Anticommutation bounds for Ising bonds with mixed axes on an elongated triangular bipyramid

With Pauli matrices X, Y, Z on 8 sites, H is the sum of
2XᵢXⱼ on i–j = 1–4, 2–5, 3–6
3ZᵢZⱼ on i–j = 1–2, 1–3, 1–7, 2–3, 2–7, 3–7, 4–5, 4–6, 4–8, 5–6, 5–8, 6–8
Bound its lowest eigenvalue E₀.

Bounds, including those on the stars' eigenvalues, are rounded outwards (lower ones down, upper ones up). Percentages come from the printed bounds.

The 15 terms alone give E₀ ≥ −3×2 − 12×3 = −42. If strings P anticommute in pairs, (Σ cP)² = Σ c². Split H into such groups, and add up their minima:
  2X₁X₄ + 3Z₁Z₇ ≥ −√13
  2X₂X₅ + 3Z₂Z₇ ≥ −√13
  2X₃X₆ + 3Z₃Z₇ ≥ −√13
  the 9 terms left, one by one, ≥ −27
So E₀ ≥ −3×√13 − 9×3 ≥ −37.817.

Halving some terms between two groups does better:
  X₁X₄ + 3Z₁Z₇ ≥ −√10
  X₁X₄ + 3Z₄Z₈ ≥ −√10
  X₂X₅ + 3Z₂Z₇ ≥ −√10
  X₂X₅ + 3Z₅Z₈ ≥ −√10
  X₃X₆ + 3Z₁Z₃ ≥ −√10
  X₃X₆ + 3Z₂Z₃ ≥ −√10
  the 6 terms left, one by one, ≥ −18
So E₀ ≥ −6×√10 − 6×3 ≥ −36.974.

Or split H into stars, each with half of each of one site's bonds. Their lowest eigenvalues are at least −4.61 for {1…6} and −4.5 for {7,8}, so E₀ ≥ −36.66.

From above, take a stabilizer state with Z₁Z₂ = Z₁Z₇ = Z₂Z₃ = Z₄Z₅ = Z₄Z₆ = Z₅Z₈ = −1. Then Z₃Z₇ = Z₁Z₂·Z₁Z₇·Z₂Z₃ = −1, Z₆Z₈ = Z₄Z₅·Z₄Z₆·Z₅Z₈ = −1, Z₁Z₃ = Z₁Z₂·Z₂Z₃ = +1 (frustrated), Z₂Z₇ = Z₁Z₂·Z₁Z₇ = +1 (frustrated), Z₄Z₈ = Z₄Z₅·Z₅Z₈ = +1 (frustrated) and Z₅Z₆ = Z₄Z₅·Z₄Z₆ = +1 (frustrated). The other 3 terms average 0, as each anticommutes with one of these (X₁X₄ with Z₁Z₂, X₂X₅ with Z₁Z₂, X₃X₆ with Z₂Z₃). So E₀ ≤ −8×3 + 4×3 = −12.

Diagonalization certifies −14.01740 ≤ E₀ ≤ −14.01739. Relative to that upper bound, the groups are 164% off, the stars 162% and the stabilizer state 14%. A moment bound minimizes ⟨H⟩ requiring only ⟨O†O⟩ ≥ 0, for O in the span of 1 and:
  the 24 single Paulis (3 moments after symmetry): E₀ ≥ −18.001, 28% off
  the 15 terms, knowing only which anticommute (Lovász): E₀ ≥ −36.497, 160% off
  the terms, with their true products (13 moments): E₀ ≥ −14.272, 1.8% off
  + all strings on a site or bond (19 moments): E₀ ≥ −14.272, 1.8% off
  + products of touching terms (23 moments): E₀ ≥ −14.01740, <0.001% off
  + products of any two terms (40 moments, 0.2 s): E₀ ≥ −14.01740, <0.001% off

Uncertified means of each type of term:
term | Lovász | last relaxation | a ground state
XX | −0.164 | −0.593 | −0.593
ZZ | −0.986 | −0.290 | −0.290